Replacing the long-range repulsion in a 12-dot piece of the triangular lattice by a short-range lower bound

The dots, with one orbital each, lie on a triangular grid:

 1   2
   3   4   5   6   7
         8   9  10  11
                  12

The 20 nearest-neighbour bonds are 1–2–…–7, 8–9–10–11–12, 1–3, 2–4, 4–8, 5–8, 5–9, 6–9, 6–10, 7–10, 7–11 and 10–12. The Hamiltonian is H = −t Σ hᵢⱼ + U Σ nᵢ↑nᵢ↓ + Σ Vᵢⱼnᵢnⱼ, where hᵢⱼ = Σσ (c†ᵢσ cⱼσ + h.c.) hops along a bond. Here t = 1 and U = 4, so energies are in units of t. The last sum has each pair of dots once. At r spacings apart, Vᵢⱼ is 1.6/r rounded to 0.01.

E₀ is the lowest energy of this finite extended Hubbard model with four electrons. How much of the repulsion can a short-range model keep, while staying below it as an operator?

Bounds are rounded outwards (lower ones down, upper ones up), and the uniform repulsion W is rounded down. Errors come from the printed numbers.

Up to one-body terms the repulsion is ½Σᵢⱼ Vᵢⱼnᵢnⱼ, with Vᵢᵢ = U. Some of its rows are:
dot 1: 4.00, 1.60, 1.60, 0.92, 0.60, 0.44, 0.35, 0.60, 0.46, 0.37, 0.30, 0.31
dot 2: 1.60, 4.00, 1.60, 1.60, 0.92, 0.60, 0.44, 0.80, 0.60, 0.46, 0.37, 0.37
dot 3: 1.60, 1.60, 4.00, 1.60, 0.80, 0.53, 0.40, 0.92, 0.60, 0.44, 0.35, 0.37
dot 4: 0.92, 1.60, 1.60, 4.00, 1.60, 0.80, 0.53, 1.60, 0.92, 0.60, 0.44, 0.46
dot 5: 0.60, 0.92, 0.80, 1.60, 4.00, 1.60, 0.80, 1.60, 1.60, 0.92, 0.60, 0.60
dot 6: 0.44, 0.60, 0.53, 0.80, 1.60, 4.00, 1.60, 0.92, 1.60, 1.60, 0.92, 0.80

Put xᵢ = nᵢ − ρᵢ, with ρ = (0.34, 0.41, 0.42, 0.4, 0.26, 0.31, 0.32, 0.22, 0.26, 0.47, 0.36, 0.23) rounded from the density of H's numerical ground state, so that Σxᵢ = 0; all eigenvalues below are on such neutral vectors. If V − W is positive semidefinite on them, dropping ½x·(V − W)x can only lower the energy. This is Onsager's argument, and it leaves the repulsion W and a one-body potential. The simpler model's ground state, tried in the full H, also gives an upper bound. A uniform on-site W can be as large as V's least eigenvalue, 1.771, whose charge pattern is (0.18, −0.22, −0.23, 0.54, −0.40, 0.18, 0.01, −0.26, 0.39, −0.38, 0.09, 0.08). With W = 1.77, the dropped term's mean in H's numerical ground state is spread over V's eigenvectors as follows.

eigenvalue v | ⟨x²⟩ along it | ½(v − 1.77)⟨x²⟩
1.771 | 0.3379 | 0.0002
1.867 | 0.2894 | 0.014
1.994 | 0.3710 | 0.042
2.142 | 0.2917 | 0.054
2.348 | 0.3418 | 0.099
2.457 | 0.3356 | 0.115
2.614 | 0.2723 | 0.115
3.035 | 0.2824 | 0.179
3.504 | 0.2327 | 0.202
4.950 | 0.1616 | 0.257
7.198 | 0.0648 | 0.176

A small semidefinite program then chooses, for each of three ranges, a W that is positive semidefinite on neutral vectors and makes that mean nearly least, and V − W ⪰ 0 is checked exactly after rounding. The longest-ranged W is not shown. The table has each entry where some W isn't 0.

dot or pair | V | W on-site | W up to one bond
1 | 4.00 | 1.92 | 3.56
2 | 4.00 | 2.31 | 3.06
3 | 4.00 | 2.31 | 3.04
4 | 4.00 | 1.27 | 2.26
5 | 4.00 | 1.79 | 2.60
6 | 4.00 | 1.78 | 2.70
7 | 4.00 | 1.76 | 2.96
8 | 4.00 | 2.00 | 2.67
9 | 4.00 | 1.66 | 2.79
10 | 4.00 | 1.85 | 2.76
11 | 4.00 | 2.06 | 3.14
12 | 4.00 | 2.13 | 2.92
1–2 | 1.60 | 0 | 0.97
1–3 | 1.60 | 0 | 0.96
2–3 | 1.60 | 0 | 0.75
2–4 | 1.60 | 0 | 0.38
3–4 | 1.60 | 0 | 0.35
4–5 | 1.60 | 0 | 0.33
4–8 | 1.60 | 0 | 0.28
5–6 | 1.60 | 0 | 0.51
5–8 | 1.60 | 0 | 0.49
5–9 | 1.60 | 0 | 0.53
6–7 | 1.60 | 0 | 0.59
6–9 | 1.60 | 0 | 0.50
6–10 | 1.60 | 0 | 0.43
7–10 | 1.60 | 0 | 0.51
7–11 | 1.60 | 0 | 0.71
8–9 | 1.60 | 0 | 0.54
9–10 | 1.60 | 0 | 0.50
10–11 | 1.60 | 0 | 0.63
10–12 | 1.60 | 0 | 0.59
11–12 | 1.60 | 0 | 0.76

Each interacting model's energy is certified by Cholesky factorization in every spin sector, in about 2.4 s. The best determinant found, which breaks spin symmetry with |n↑ − n↓| up to 0.16, gives −6.762, which is 0.309 above the last row's upper bound. Errors are measured from that bound, as shares of this correlation energy.

W | largest eigenvalue of V − W | dropped term's mean in H's state | Σ⟨nᵢ↑nᵢ↓⟩ in the simpler model | E₀ ≥ | E₀ ≤ | lower bound's error
none (Hartree) | 7.20 | 3.891 | 0.34 | −11.237 | −6.637 | 1348%
uniform on-site | 5.43 | 1.253 | 0.23 | −8.399 | −6.972 | 430%
on-site | 5.25 | 1.053 | 0.23 | −8.201 | −6.968 | 366%
up to one bond | 2.61 | 0.266 | 0.19 | −7.347 | −7.060 | 89%
up to two bonds | 0.21 | 0.072 | 0.19 | −7.144 | −7.070 | 24%
all of V | 0.00 | 0.000 | 0.19 | −7.072 | −7.071 | –

Cutting V off in the fluctuations x, while keeping the one-body potential, isn't safe. Taking U alone or U and the bonds' Vᵢⱼ as W leaves least eigenvalues of −2.23 and −2.55 in V − W, and gives energies of about −5.066 and −6.821, both above E₀.